Slowest relaxation of a stirred mixture of 3 species

N particles react by
2A ⇌ A + C, k = 3 forward, 1 back
A + B ⇌ B + C, k = 9 forward, 3 back
A + C ⇌ B + C, k = 2 forward, 2 back
A + C ⇌ 2C, k = 6 forward, 2 back
at rates k·nn′/N, or k·n(n − 1)/N for like reactants. Bound the master equation's least nonzero decay rate Δ, over all compositions, as N → ∞.

All bounds are rounded outwards (lower ones down, upper ones up). The percentage width comes from the printed bounds.

Write dp/dt = −Hp/N. Detailed balance holds at A:B:C = 1:1:3, so H is similar to a sum of positive terms hᵢⱼ, one for each pair of particles. Two particles: H = [[6,0,−1,0,0], [0,9,0,−3,0], [−6,0,9,−2,−4], [0,−9,−2,5,0], [0,0,−6,0,4]] on AA,AB,AC,BC,CC; and H = 0 on any other pair. So a pair term has norm at most 13.662.

Upper bounds. The fractions obey a′ = −3a² − 9ab − 7ac + 5bc + 2c², b′ = 2ac − 2bc, c′ = 3a² + 9ab + 5ac − 3bc − 2c². Near an equilibrium, linear observables are eigenfunctions up to an error of order 1/√N, so each nonzero eigenvalue x of the linearized dynamics is at least Δ. Among the species present, its matrix is minus the Jacobian. For absent species it is instead minus the rate matrix of one such particle in that background, which counts as lost when a reaction leaves two of them. For example, by composition A:B:C,
0:1:0 has [[9,0,−3], [0,0,0], [−9,0,5]], x(x² − 14x + 18) = 0, so Δ ≤ 7 − √31 ≤ 1.433.
1:1:3 has [[36,−6,−10], [−6,6,0], [−30,0,10]]/5, x(5x² − 52x + 60) = 0, so Δ ≤ (26 − 2√94)/5 ≤ 1.32186.

Lower bounds. H² sums products of pair terms that coincide (≥ 0), share one particle (T) or are disjoint (R ≥ 0). If T + tR ≥ κH for n particles and some fixed t, averaging over the n-subsets of N particles gives T + tR(n − 3)/(N − 3) ≥ κH(N − 2)/(n − 2). For large N the left side is at most H², so Δ ≥ κ/(n − 2). For n = 3, κ is the least generalized eigenvalue away from the zero mode. On the class of connected states on which H acts:
AAA,AAB,AAC,ABB,ABC,ACC,BBC,BCC,CCC: H = [[18,0,−2,0,0,0,0,0,0], [0,24,0,0,−4,0,0,0,0], [−18,0,24,0,−2,−6,0,0,0], [0,0,0,18,0,0,−6,0,0], [0,−24,−4,0,23,0,−4,−10,0], [0,0,−18,0,0,22,0,−4,−12], [0,0,0,−18,−2,0,10,0,0], [0,0,0,0,−15,−4,0,14,0], [0,0,0,0,0,−12,0,0,12]], T = [[234,0,−54,0,2,8,0,0,0], [0,414,4,0,−131,0,12,36,0], [−486,12,456,0,−66,−194,8,40,60], [0,0,0,216,6,0,−84,0,0], [36,−786,−132,36,512,44,−76,−234,0], [216,0,−582,0,66,482,0,−88,−252], [0,36,8,−252,−38,0,104,12,0], [0,324,120,0,−351,−88,36,210,24], [0,0,180,0,0,−252,0,24,168]], κ = 0.06220
So Δ ≥ 0.0622.

Lower bounds on Δ as n grows. Knabe's version uses only the n-particle gap ε and the pair term's norm, and the other columns are κ/(n − 2):
n | largest matrix | gap ε of H ≥ | Knabe (ε − 13.662)/(n − 2) | t = 0 | t = 1 | t = 100 | seconds
3 | 9 | 2.501 | none | 0.0622 | 0.0622 | 0.0622 | 0.01
4 | 14 | 3.244 | none | 0.187 | 0.340 | 0.882 | 0.02
5 | 20 | 4.166 | none | 0.258 | 0.516 | 1.12 | 0.02
7 | 35 | 6.505 | none | 0.338 | 0.769 | 1.297 | 0.02
10 | 65 | 10.78 | none | 0.396 | 1.02 | 1.3187 | 0.04
15 | 135 | 17.72 | 0.312 | 0.440 | 1.18 | 1.3201 | 0.1
25 | 350 | 31.01 | 0.754 | 0.475 | 1.250 | 1.32091 | 0.8

So 1.32091 ≤ Δ ≤ 1.32186, a width of 0.072% of the upper bound. A worst state (uncertified) at n = 25, t = 100 has mean composition 19:22:59%, against 20:20:60% for the best equilibrium above.